The one-dimensional soft-Coulomb model of H₃

Three electrons on a continuous line repel by w(r) = 1/√(r² + 1), in atomic units. Fixed nuclei of charges 1, 1 and 1 at x = −2.75, −0.25 and 2.75 attract each with v(x) = −1/√((x + 2.75)² + 1) − 1/√((x + 0.25)² + 1) − 1/√((x − 2.75)² + 1). E is the lowest doublet. Nuclear repulsion is not included.

Bounds, including those on v, orbital energies and Onsager's cost, are rounded outwards (lower ones down, upper ones up). Gaps and the percentage recovered come from the printed numbers.

Cutting the line at ±12 with Neumann conditions can only lower E, and v ≥ −0.260 outside. With one, two or three electrons out there, their repulsion dropped and the rest bounded as below, the energy is at least −2.436 − 0.260 = −2.696, −1.462 − 2 × 0.260 = −1.982 or −3 × 0.260 = −0.780. So a lower bound for |x| < 12 holds on the whole line, up to −2.696.

At the nuclei, v(−2.75) = −1 − 1/√7.25 − 1/√31.25 = −1.550, v(−0.25) = −1/√7.25 − 1 − 1/√10 = −1.688 and v(2.75) = −1/√31.25 − 1/√10 − 1 = −1.495. Inside the cuts, orbitals 1 to 5 have energies of at least −1.462, −1.227, −1.005, −0.676, −0.494. Dropping w gives E ≥ −2 × 1.462 − 1.227 = −4.151.

Onsager: w is positive definite, so the three electrons with countercharges 0.8, 0.9 and 0.8 at −2.75, −0.25 and 2.75 have energy ≥ 0, self-terms included. In place of their repulsion, v becomes −0.2/√((x + 2.75)² + 1) − 0.1/√((x + 0.25)² + 1) − 0.2/√((x − 2.75)² + 1), at a cost of ½(3 + 0.8² + 0.9² + 0.8²)w(0) + 0.72w(2.5) + 0.72w(3) + 0.64w(5.5) ≤ 3.155. The new levels inside the cuts give E ≥ −2 × 0.205 − 0.127 − 3.155 = −3.692, recovering 38% of w's effect (about 1.20).

A preliminary trial state gives E ≤ −2.95. Bazley's inequality w ≥ P[P(w + c)⁻¹P]⁻¹P − c holds for any projection P and shift c > 0. If P keeps the orbital products with energy under the cutoff −2.95 + 3c, all others stay at or above −2.95, and a finite matrix gives the bound. Projected singly, the pairs in the orbitals (1,1,2), even or odd under exchange, would trade means for harmonic means:
pair | number | ⟨w⟩ | 1/⟨1/(w + 0.02)⟩ − 0.02
(1,1) even | 1 | 0.612 | 0.501
(1,2) odd | 1.5 | 0.453 − 0.122 ≈ 0.331 | 0.286
(1,2) even | 0.5 | 0.453 + 0.122 ≈ 0.575 | 0.462
First order is about −4.151 + 0.612 + 1.5 × 0.331 + 0.5 × 0.575 ≈ −2.755. The cutoff −2.89 keeps 33 doublets and gives −2.963. The best trial state's main configurations in the first eight orbitals have these uncertified weights.
orbitals | energy | in that matrix's lowest state | in the best trial state
(1,1,2) | −2 × 1.462 − 1.227 = −4.151 | 0.7020 | 0.6796
(1,2,3) | −1.462 − 1.227 − 1.005 = −3.694 | 0.1655 | 0.1729
(1,1,4) | −2 × 1.462 − 0.676 = −3.600 | 0.0568 | 0.0613
(1,1,3) | −2 × 1.462 − 1.005 = −3.929 | 0.0401 | 0.0383
(2,3,3) | −1.227 − 2 × 1.005 = −3.237 | 0.0107 | 0.0117
(1,3,4) | −1.462 − 1.005 − 0.676 = −3.143 | 0.0082 | 0.0108
(1,2,5) | −1.462 − 1.227 − 0.494 = −3.183 | 0.0041 | 0.0051
all others | – | 0.0126 | 0.0203

Rayleigh–Ritz with walls at ±12 gives upper bounds, and gaps are relative to w's effect, 1.20.
c | cutoff | Neumann states | lower | upper | gap | time
0.02 | −2.89 | 33 | −2.963 | −2.943 | 1.7% | 40 ms
0.2 | −2.35 | 86 | −2.9557 | −2.9507 | 0.42% | 40 ms
0.5 | −1.45 | 290 | −2.9536 | −2.9522 | 0.12% | 80 ms
1 | 0.05 | 953 | −2.95286 | −2.95254 | 0.027% | 0.45 s
At the fixed cutoff −1.45, c = 0.025 gives −2.95485, c = 0.25 gives −2.95397, c = 0.5 gives −2.95353 and c = 0.55 gives only the omitted states' −1.45 − 3 × 0.55 = −3.1. Altogether −2.95286 ≤ E ≤ −2.95254.

Moving the three nuclei gives:
spacings | nuclear repulsion | that plus E
1.5, 2 | w(1.5) + w(2) + w(3.5) = 1.2766 | [−2.1100, −2.1083]
2, 2.5 | w(2) + w(2.5) + w(4.5) = 1.0355 | [−2.1134, −2.1122]
2.5, 3 | w(2.5) + w(3) + w(5.5) = 0.866504 | [−2.08636, −2.08603]
3, 3.5 | w(3) + w(3.5) + w(6.5) = 0.7430 | [−2.05595, −2.05557]
4, 4.5 | w(4) + w(4.5) + w(8.5) = 0.5763 | [−2.01890, −2.01871]
So along this path the total has a local minimum between (1.5, 2) and (2.5, 3).